⁹⁵Ag in the p3/2–f5/2–p1/2–g9/2 shell model with a surface delta force

⁹⁵Ag is modelled as 19 protons and 20 neutrons outside an inert ⁵⁶Ni core, in the finite basis of the orbits 1p3/2, 0f5/2, 1p1/2 and 0g9/2 at ε = 0, 0.8, 1.1 and 3.5 MeV. They interact only through the surface delta force −4πA δ(Ω₁₂), with all radial integrals set to 1 and A = 0.6 MeV for pairs of isospin 0 and 0.4 MeV for isospin 1. Bound the ground-state energy E, the lowest of 29,440 levels.

After allowing for any numerical error, bounds are rounded outwards (lower ones down, upper ones up). Gaps come from the printed numbers, and each set of other percentages is rounded to sum to 100%, counting any unlisted rest.

Some diagonal elements of the interaction V, in MeV:
p1/2–p1/2, J = 0, 1: −0.40, −0.60
p1/2–g9/2, J = 4, 5: −1.20, −0.65 (T = 0) and 0, −0.36 (T = 1)
g9/2–g9/2, J = 0…9: −2.00, −1.55, −0.48, −0.67, −0.25, −0.55, −0.15, −0.60, −0.08, −1.09
Between J = 0 pairs in p3/2, f5/2, p1/2, g9/2, V ≈ [−0.80, −0.98, −0.57, −1.26; −0.98, −1.20, −0.69, −1.55; −0.57, −0.69, −0.40, −0.89; −1.26, −1.55, −0.89, −2.00].

Average over all determinants of protons (p3/2)⁴ (f5/2)⁶ (p1/2)² (g9/2)⁷, neutrons (p3/2)⁴ (f5/2)⁶ (p1/2)² (g9/2)⁸. Pair counts times means of the unrounded V, isospin 0 then 1, are 10·(−0.7200) + 18·(−0.2667) for p3/2–p3/2, 24·(−0.9000) + 72·(−0.2000) for p3/2–f5/2, 8·(−0.9000) + 24·(−0.2000) for p3/2–p1/2, 30·(−0.9000) + 90·(−0.2000) for p3/2–g9/2, 21·(−0.7714) + 45·(−0.2400) for f5/2–f5/2, 12·(−0.9000) + 36·(−0.2000) for f5/2–p1/2, 45·(−0.9000) + 135·(−0.2000) for f5/2–g9/2, 3·(−0.6000) + 3·(−0.4000) for p1/2–p1/2, 15·(−0.9000) + 45·(−0.2000) for p1/2–g9/2 and 30.8·(−0.8182) + 74.2·(−0.2222) for g9/2–g9/2. With Σε = 66.5, this centroid gives E ≤ −218.18.

H is the sum over 741 pairs of V + (ε₁ + ε₂)/38, whose lowest eigenvalues, with their (J, T), are at least −4.653 (1⁺, 0), −4.301 (0⁺, 1), −2.744 (2⁻, 0), −2.545 (4⁻, 0), −2.441 (1⁺, 0), −2.252 (3⁺, 0), −2.027 (2⁺, 0) and −1.794 (6⁻, 0). So E ≥ 741·(−4.653) ≥ −3447.88. By Sasaki's bound one pair state holds at most (39 − 1)/2 = 19 pairs, so filling the multiplets gives E ≥ 57·(−4.653) + 57·(−4.301) + 95·(−2.744) + 171·(−2.545) + 57·(−2.441) + 133·(−2.252) + 95·(−2.027) + 76·(−1.794) ≥ −1973.82.

Minimizing ⟨H⟩ over two-body density matrices that obey necessary conditions gives a lower bound. Coupled to good angular momentum, the matrix has 133 entries, with ⟨T²⟩ ≥ 3/4. D, Q and G require ⟨O†O⟩ ≥ 0 for O = aa, a†a† and a†a, and T1 and T2 require ⟨O†O + OO†⟩ ≥ 0 for a†a†a† and a†a†a, in blocks labelled by the rank, parity and isospin of O. Where a row's optimum clearly violates a block not yet imposed, one is named.
conditions | blocks, largest size | E ≥ | gap | violated eigenvalue | time
D | 26, 6 | −3257.11 | 45257% | G(1⁺, 0): −36 | 50 ms
DQ | 52, 6 | −251.54 | 398% | G(1⁺, 0): −0.40 | 0.1 s
DG | 58, 9 | −240.99 | 240% | Q(3⁻, 0): −0.29 | 0.2 s
DQG | 84, 9 | −230.43 | 83% | T2(5/2⁺, 1/2): −0.049 | 0.3 s
+T1 | 130, 34 | −230.43 | 83% | T2(5/2⁺, 1/2): −0.049 | 1 s
+T2 | 181, 102 | −228.25 | 50% | – | 10 s
From above, Hartree–Fock (0.7 s) gives −220.95 and diagonalization in the better parity sector (14,541 states, 21 s) gives −224.88. So −228.25 ≤ E ≤ −224.88 MeV, with the lower bound from the +T2 row, whose own certificate isn't printed. Gaps to that upper bound are shares of 6.70 MeV, the trial state's gain below the centroid.

In the trial state, the DQG certificate's squares make up its gap of 5.55 MeV (G 59%, Q 41%). Of its 32 G blocks, these matter most. Listed, from unrounded values, are the lowest eigenvalue at the DQ optimum, the MeV lost if the block is dropped, its squares' value in the trial state, and the main transitions in its leading square.
block | eigenvalue | loss | value | transitions
(1⁺, 0) | −0.40 | 2.3 | 0.64 | 79% f5/2→f5/2, 11% p3/2→p3/2, 5% g9/2→g9/2
(3⁺, 0) | −0.37 | 0.50 | 0.55 | 59% g9/2→g9/2, 16% f5/2→f5/2, 11% f5/2→p3/2
(1⁺, 1) | −0.13 | 0.31 | 0.75 | 23% f5/2→p3/2, 21% g9/2→g9/2, 19% f5/2→f5/2
(5⁺, 0) | −0.30 | 0.16 | 0.75 | 100% g9/2→g9/2
(3⁻, 0) | −0.26 | 0.16 | 0.35 | 61% g9/2→p3/2, 26% p3/2→g9/2, 9% g9/2→f5/2
(2⁺, 0) | −0.26 | 0.090 | 0.09 | 46% p1/2→f5/2, 34% f5/2→p1/2, 10% p1/2→p3/2
(4⁻, 0) | −0.24 | 0.0079 | 0.08 | 75% g9/2→p3/2, 22% p3/2→g9/2
(5⁻, 0) | −0.28 | 0.0075 | 0.07 | 27% g9/2→f5/2, 22% g9/2→p1/2, 17% p1/2→g9/2

The orbits' occupations (uncertified), and the number of pairs in the fullest J = 0 isotriplet, with I the total spin:
optimum | p3/2 | f5/2 | p1/2 | g9/2 | pairs | ⟨I²⟩
DQ | 7.28 | 10.89 | 3.57 | 17.25 | 8.28 | −234.0
DQG | 7.54 | 11.13 | 3.59 | 16.74 | 4.11 | 0.1
+T1 | 7.54 | 11.13 | 3.59 | 16.74 | 4.11 | 0.1
+T2 | 7.61 | 11.30 | 3.64 | 16.45 | 3.94 | 2.2
Hartree–Fock | 8.00 | 12.00 | 4.00 | 15.00 | 3.00 | 33.2
diagonalization | 7.77 | 11.58 | 3.78 | 15.87 | 3.61 | 24.8

With ⟨H⟩ ≤ −224.88 added, the last rung proves that the lowest state has, on average, 6.26 to 8.00 nucleons in p3/2, 9.56 to 12.00 in f5/2, 2.21 to 4.00 in p1/2 and 15.04 to 18.51 in g9/2.